A one-dimensional cluster A₃B₂ with contact forces

The real line holds three bosons A of mass 1 and two bosons B of mass 1. H = Σpᵢ²/2mᵢ + Σgᵢⱼδ(xᵢ − xⱼ) over ten pairs (ħ = 1), where g(AA) = −2, g(AB) = −3 and g(BB) = 2. Is A₃B₂ stable, and where is the bottom E of its spectrum?

Decimal bounds, including those on the margin of stability, are rounded outwards (lower ones down, upper ones up). Percentages come from the printed bounds.

A pair of reduced mass μ has the cusp exp(−κ|x|), with κ = −μg: κ(AA) = 2 × 1/2 = 1, κ(AB) = 3 × 1/2 = 3/2 and κ(BB) = −2 × 1/2 = −1. So A₂ is bound at −½ × 1 × 2 = −1 and AB is bound at −½ × 3/2 × 3 = −9/4.

Hall–Post: the internal kinetic energy is the sum of the pairs' relative ones with weights (mᵢ + mⱼ)/5, and each weight divides that pair's energy. Dropping the BB repulsion leaves E ≥ −3 × 1/(2/5) − 6 × (9/4)/(2/5) = −165/4 = −41.2500.

Barta: E is at least the least Hψ/ψ of any positive ψ. The product ψ of the ten cusps cancels every δ, and decays in each gap at the rate a = Σκ of the pairs spanning it. With vᵢ = −∂ᵢ ln ψ/mᵢ, the six orderings up to reflection have
ordering | a | v | Hψ/ψ = −Σ½mv² | probability, rounded to sum to 1
AAABB | 5, 8, 9, 7/2 | −5, −3, −1, 11/2, 7/2 | −25/2 − 9/2 − 1/2 − 121/8 − 49/8 = −155/4 | 0.1150
AABAB | 5, 8, 11/2, 7/2 | −5, −3, 5/2, 2, 7/2 | −25/2 − 9/2 − 25/8 − 2 − 49/8 = −113/4 | 0.1882
AABBA | 5, 8, 11/2, 5 | −5, −3, 5/2, 1/2, 5 | −25/2 − 9/2 − 25/8 − 1/8 − 25/2 = −131/4 | 0.1318
ABAAB | 5, 11/2, 11/2, 7/2 | −5, −1/2, 0, 2, 7/2 | −25/2 − 1/8 − 2 − 49/8 = −83/4 | 0.2737
ABABA | 5, 11/2, 11/2, 5 | −5, −1/2, 0, 1/2, 5 | −25/2 − 1/8 − 1/8 − 25/2 = −101/4 | 0.0958
BAAAB | 7/2, 11/2, 11/2, 7/2 | −7/2, −2, 0, 2, 7/2 | −49/8 − 2 − 2 − 49/8 = −65/4 | 0.1955
The least value, in AAABB, proves E ≥ −155/4 = −38.7500. The probabilities go as 1/Πa, halved for ABABA and BAAAB with no separate mirror image, and averaging with their unrounded values gives E ≤ −25.3636.

The v need not be a gradient. Squaring ∂ᵢ + mᵢvᵢ proves E ≥ −max Σ½mv² whenever the separation speeds of two neighbours, before and after their exchange, add up to at least −2g: 4 for AA, 6 for AB and −4 for BB. The optimum rounds to this, with v reversed and negated in mirror images.
ordering | v | Σ½mv²
AAABB | −4.39, −2.39, −0.39, 4.59, 2.59 | 26.45625
AABAB | −4.76, −2.76, 1.28, 2.3, 3.96 | 26.4426
AABBA | −4.53, −2.53, 2.24, 0.24, 4.58 | 26.4867
ABAAB | −5.03, −1.77, 0.19, 2.19, 4.43 | 26.44545
ABABA | −4.99, −1.23, 0, 1.23, 4.99 | 26.413
BAAAB | −4.74, −2, 0, 2, 4.74 | 26.4676
In ABAAB, for instance, AB has 3.26 + 2.74 = 6 with BAAAB, BA has 1.96 + 4.04 = 6 with AABAB, AA has 2 × 2 = 4 and AB has 2.24 + 3.76 = 6 with ABABA. Hence E ≥ −26.4867.

For an upper bound, let the rate in a gap depend freely on the two groups that it separates: a = 4.8 for A–A₂B₂, 4 for B–A₃B, 7.6 for A₂–AB₂, 6 for AB–A₂B and 8.4 for B₂–A₃.
ordering | probability | v | Σ½mv² | contacts Σga
AAABB | 0.1400 | −4.8, −2.8, −0.8, 4.4, 4 | 33.44 | −9.6 − 15.2 − 25.2 + 8 = −42
AABAB | 0.1960 | −4.8, −2.8, 1.6, 2, 4 | 26.72 | −9.6 − 22.8 − 18 − 12 = −62.4
AABBA | 0.1633 | −4.8, −2.8, 1.6, 1.2, 4.8 | 28.96 | −9.6 − 22.8 + 12 − 14.4 = −34.8
ABAAB | 0.2483 | −4.8, −1.2, 0, 2, 4 | 22.24 | −14.4 − 18 − 12 − 12 = −56.4
ABABA | 0.1034 | −4.8, −1.2, 0, 1.2, 4.8 | 24.48 | −14.4 − 18 − 18 − 14.4 = −64.8
BAAAB | 0.1490 | −4, −2, 0, 2, 4 | 20.00 | −12 − 12 − 12 − 12 = −48
The unrounded entries give E ≤ −25.9679, and sums of 3, 8 and 24 such functions, with identical particles told apart and then symmetrized, give −26.0181, −26.1483 and −26.1676 (7.0 s).

Against E ≤ −26.1676, relative gaps are 58% for Hall–Post, 48% for Barta and 1.1% for the unrounded v, whose bound is −26.4535 (20 ms). Dropping the BB repulsion lowers that to −29.646. Uncertified, the optimum's multipliers (and the trial state) give probability 0.225 (0.242) to ABAAB, 0.203 (0.206) to AABAB and 0.176 (0.160) to AABBA, the trial state's three likeliest orderings, while ⟨δ⟩ is 2.28 (2.28) for AA, 2.32 (2.31) for AB and 1.31 (1.46) for BB.

The same bound on the fragments gives thresholds of at least −15.8653 for B + A₃B, at least −12.3292 for A + A₂B₂, at least −9.4574 for AB + A₂B, at least −5.0001 for A₂ + AB₂ and −4 for B₂ + A₃. So A₃B₂ is stable, by at least 10.3023, or about 39% of |E|.